Proving Temple's hypothesis for ¹Σ⁺, ³Σ⁺ and ³Π in HeH₃³⁺ (line, R = 3 bohr)

Two electrons move in the continuum around fixed nuclei: He, H(1), H(2) and H(3) lie on a line in that order, with spacing R, where R = 3. In atomic units Ĥ = h₁ + h₂ + 1/r₁₂, with h = −∇²/2 − 2/r_He − 1/r_H(1) − 1/r_H(2) − 1/r_H(3). Energies omit the nuclear repulsion, 2·1/3 + 2/3 + 1/6 + 2/6 + 2/9 ≈ 2.056. The point group is C∞v, of whose rotations about the z axis only multiples of 45° are used to sort the states. In each of the sectors ¹Σ⁺ (totally symmetric), ³Σ⁺ and ³Π (transforming like x), the levels are E₀ ≤ E₁ ≤ …, with each multiplet counted once. How much repulsion must a bound on E₁ keep for Temple's inequality to bound E₀?

Bounds are rounded outwards (lower ones and ρ down, upper ones up). Gaps and widths come from the printed numbers, and the gaps are rounded up.

For a normalized ψ of K symmetrized correlated Gaussians, λ = ⟨Ĥ⟩ is an upper bound and r = (Ĥ − λ)ψ is the residual. If λ < ρ ≤ E₁, then (Ĥ − E₀)(Ĥ − ρ) ≥ 0, which gives Temple's E₀ ≥ λ − ‖r‖²/(ρ − λ). Even with half its kinetic energy, h is certified to stay above −6. So with T the electrons' kinetic energy and any s > 0, Ĥ + c ≥ (T + s)/2 for c = 12 + s/2. Dividing the product by Ĥ + c discounts the residual's short wavelengths, and gives the weighted bound E₀ ≥ λ − μ(ρ + c)/(ρ − λ) for a certified μ ≥ 2⟨r|(T + s)⁻¹|r⟩. Both norms are rounded up far enough to cover the rounding of λ.

The states of h below −0.601 are counted by the eigenvalues above 1 of its Birman–Schwinger kernel. Expanding that in 2024 Sturmians, with a bound on the rest, shows that eigenvalue number 24 is at most 0.997, so there are only 23: 9×σ + 5×π + 2×δ. Gaussian orbitals |i⟩ approximate those, and 5×σ + 2×π more, marked °, allow for correlation. Bounds on their residuals prove h ≥ Σ eᵢ|i⟩⟨i| − 0.601(1 − P), where P projects on all 32. These are the main ones used below, with their radius about the centre of charge, their mean inverse distance from each kind of centre (which shows where they sit) and their e:

orbital | √⟨r²⟩ | ⟨1/r_He⟩ | ⟨1/r_H(1)⟩ | ⟨1/r_H(2)⟩ | ⟨1/r_H(3)⟩ | e
1σ | 3.66 | 2.00 | 0.34 | 0.17 | 0.11 | −2.6337
2σ | 1.84 | 0.34 | 0.97 | 0.43 | 0.19 | −1.6664
3σ | 3.07 | 0.22 | 0.43 | 0.89 | 0.37 | −1.4645
4σ | 4.97 | 0.17 | 0.24 | 0.42 | 0.90 | −1.1886
1π | 3.5 | 0.46 | 0.38 | 0.21 | 0.13 | −1.1151
5σ | 3.5 | 0.48 | 0.52 | 0.33 | 0.23 | −1.0017
6σ | 5.0 | 0.51 | 0.26 | 0.18 | 0.12 | −0.9668
2π | 3.7 | 0.28 | 0.33 | 0.34 | 0.21 | −0.9457
3π | 4.6 | 0.24 | 0.28 | 0.30 | 0.26 | −0.7855
8σ | 5.1 | 0.19 | 0.27 | 0.31 | 0.32 | −0.7055
4π | 5.6 | 0.24 | 0.24 | 0.17 | 0.13 | −0.6523
10σ° | 4.3 | 1.13 | 0.54 | 0.27 | 0.34 | −0.5209
6π° | 4.2 | 0.68 | 0.40 | 0.21 | 0.13 | −0.4809
7π° | 4.4 | 0.47 | 0.47 | 0.22 | 0.13 | −0.3022

Without repulsion a configuration has its bare energy, the sum of its e. A state with an electron outside P is only known to lie above −2.6337 − 0.601 = −3.2347, a ceiling on every bound from these orbitals. Bazley's projection restores part of the repulsion: by Cauchy–Schwarz, 1/r₁₂ is at least the operator that is (Q r₁₂ Q)⁻¹ on a set Q of configurations and 0 elsewhere, so that replacement lowers every level. A bound is set either by an eigenvalue of the matrix inside Q or by something left outside. Q starts from the lowest two configurations. Each later step adds the lowest one outside if that holds the bound down, and otherwise the one that gains most at that step. The first few give a certificate: with their bare energies D on a diagonal and a rounded matrix M ≥ Q r₁₂ Q, completing squares in D + M⁻¹ − x leaves as many negative ones as there are eigenvalues below x. That is done with the exact M⁻¹ and shown rounded, without terms under 0.0005, and rounding M and x can leave it a little below the table's row for the same configurations. The conclusions use each table's last row, and not these short certificates. Each table also shows how far below λ the two bounds on E₀ fall with that ρ, rounded up.

¹Σ⁺ has 14·15/2 (σ⊗σ) + 7·8/2 (π⊗π) + 2·3/2 (δ⊗δ) = 136 configurations. With K = 256 (62 s), λ = −4.1609169, ‖r‖² = 0.0660, s = 5, c = 14.5 and μ = 1.26×10⁻⁶.

added to Q | its bare energy | ρ set by | ρ | ρ − λ | Temple gap | weighted gap
nothing |  | 1σ 2σ | −4.301 | −0.1400831 | no bound | no bound
(1σ)² | −2.6337 − 2.6337 = −5.2674 | 1σ 2σ | −4.301 | −0.1400831 | no bound | no bound
1σ 2σ | −2.6337 − 1.6664 = −4.3001 | 1σ 3σ | −4.099 | 0.0619169 | 1.07 | 0.0002117
1σ 3σ | −2.6337 − 1.4645 = −4.0982 | Q's matrix | −4.027 | 0.1339169 | 0.493 | 0.0000986
1σ 5σ | −2.6337 − 1.0017 = −3.6354 | Q's matrix | −4.026 | 0.1349169 | 0.490 | 0.0000979
2σ 6σ | −1.6664 − 0.9668 = −2.6332 | Q's matrix | −4.025 | 0.1359169 | 0.486 | 0.0000972
1σ 10σ° | −2.6337 − 0.5209 = −3.1546 | Q's matrix | −4.025 | 0.1359169 | 0.486 | 0.0000972
all 136 |  | Q's matrix | −4.020 | 0.1409169 | 0.469 | 0.0000938

In this order it takes two configurations to lift ρ above λ. For the first three, with x = −4.027:

rows of M | rows of M⁻¹, to four decimals | diagonal of D + M⁻¹ − x
1.096  −0.169  −0.095 | 0.9227  0.0521  0.0258 | −0.3177
−0.169  3.569  −1.171 | 0.0521  0.3031  0.0624 | 0.0300
−0.095  −1.171  5.772 | 0.0258  0.0624  0.1863 | 0.1151

The quadratic form is about −0.318(v₁ − 0.164v₂ − 0.081v₃)² + 0.117(v₃ + 0.568v₂)² + 0.0008v₂². Outside Q nothing is below 1σ 4σ at −3.8223, so E₁ ≥ −4.027.

³Σ⁺ has 14·13/2 (σ⊗σ) + 7·6/2 (π⊗π) + 2·1/2 (δ⊗δ) = 113 configurations. With K = 256 (60 s), λ = −4.004617, ‖r‖² = 0.0784, s = 5, c = 14.5 and μ = 3.52×10⁻⁶.

added to Q | its bare energy | ρ set by | ρ | ρ − λ | Temple gap | weighted gap
nothing |  | 1σ 3σ | −4.099 | −0.094383 | no bound | no bound
1σ 2σ | −2.6337 − 1.6664 = −4.3001 | Q's matrix | −4.024 | −0.019383 | no bound | no bound
1σ 3σ | −2.6337 − 1.4645 = −4.0982 | Q's matrix | −3.886 | 0.118617 | 0.661 | 0.000315
1σ 4σ | −2.6337 − 1.1886 = −3.8223 | Q's matrix | −3.883 | 0.121617 | 0.645 | 0.000308
1σ 5σ | −2.6337 − 1.0017 = −3.6354 | Q's matrix | −3.881 | 0.123617 | 0.635 | 0.000303
1σ 6σ | −2.6337 − 0.9668 = −3.6005 | Q's matrix | −3.880 | 0.124617 | 0.630 | 0.000300
1σ 8σ | −2.6337 − 0.7055 = −3.3392 | Q's matrix | −3.879 | 0.125617 | 0.625 | 0.000298
all 113 |  | Q's matrix | −3.872 | 0.132617 | 0.592 | 0.000283

In this order it takes two configurations to lift ρ above λ. For the first three, with x = −3.884:

rows of M | rows of M⁻¹, to four decimals | diagonal of D + M⁻¹ − x
3.62  −1.14  −0.18 | 0.2966  0.0620  0.0168 | −0.1195
−1.14  5.80  −1.28 | 0.0620  0.1918  0.0325 | −0.0224
−0.18  −1.28  7.89 | 0.0168  0.0325  0.1324 | 0.1941

The quadratic form is about 0.194(v₃ + 0.087v₁ + 0.168v₂)² − 0.121(v₁ − 0.489v₂)² + 0.0011v₂². Outside Q nothing is below 1σ 5σ at −3.6354, so E₁ ≥ −3.884, against the table's −3.883.

³Π has 14·7 (σ⊗π) + 7·2 (π⊗δ) = 112 configurations. With K = 256 (93 s), λ = −3.41598, ‖r‖² = 0.129, s = 5, c = 14.5 and μ = 1.17×10⁻⁵. This ψ also reaches ³Φ, which Bazley's bound puts above −3.2347.

added to Q | its bare energy | ρ set by | ρ | ρ − λ | Temple gap | weighted gap
nothing |  | 1σ 2π | −3.580 | −0.16402 | no bound | no bound
1σ 1π | −2.6337 − 1.1151 = −3.7488 | 1σ 3π | −3.420 | −0.00402 | no bound | no bound
1σ 2π | −2.6337 − 0.9457 = −3.5794 | 1σ 3π | −3.420 | −0.00402 | no bound | no bound
1σ 3π | −2.6337 − 0.7855 = −3.4192 | Q's matrix | −3.327 | 0.08898 | 1.45 | 0.00147
1σ 6π° | −2.6337 − 0.4809 = −3.1146 | Q's matrix | −3.326 | 0.08998 | 1.44 | 0.00146
1σ 7π° | −2.6337 − 0.3022 = −2.9359 | Q's matrix | −3.325 | 0.09098 | 1.42 | 0.00144
1σ 4π | −2.6337 − 0.6523 = −3.2860 | Q's matrix | −3.324 | 0.09198 | 1.41 | 0.00143
all 112 |  | Q's matrix | −3.318 | 0.09798 | 1.32 | 0.00134

In this order it takes three configurations to lift ρ above λ. For the first three, with x = −3.329:

rows of M | rows of M⁻¹, to four decimals | diagonal of D + M⁻¹ − x
2.91  −0.92  −0.06 | 0.3683  0.0764  0.0247 | −0.0515
−0.92  4.96  −1.63 | 0.0764  0.2375  0.0659 | −0.0129
−0.06  −1.63  5.94 | 0.0247  0.0659  0.1867 | 0.0965

The quadratic form is about 0.0965(v₃ + 0.256v₁ + 0.683v₂)² − 0.0580(v₂ − 1.027v₁)² + 0.0034v₁². Outside Q nothing is below 1σ 4π at −3.2860, so E₁ ≥ −3.329, against the table's −3.327.

Below, E₀ is enclosed by λ and the smallest gap. Separate Ritz calculations bound E₁ from above. The width of E₀'s enclosure is given relative to the ionization energy (the ion's ground energy, from a separate trial function, less this level's upper bound: −2.615 + 4.160 = 1.545 for ¹Σ⁺, −2.615 + 4.004 = 1.389 for ³Σ⁺, −2.615 + 3.415 = 0.800 for ³Π).

sector | leading configurations of E₀ → E₁ (uncertified) | E₀ | width | E₁ | E₁ − E₀
¹Σ⁺ | (1σ)² (81%) → 1σ 2σ (56%) | [−4.1610107, −4.1609169] | 0.0061% | [−4.02, −3.988] | [0.140, 0.174]
³Σ⁺ | 1σ 2σ (77%) → 1σ 3σ (72%) | [−4.004900, −4.004617] | 0.020% | [−3.872, −3.846] | [0.132, 0.159]
³Π | 1σ 1π (48%) → 1σ 3π (36%) | [−3.41732, −3.41598] | 0.17% | [−3.318, −3.292] | [0.097, 0.126]

The lowest triplet is ³Σ⁺, as the same methods give ³Π ≥ −3.41732 and at least −3.2347 in every other sector.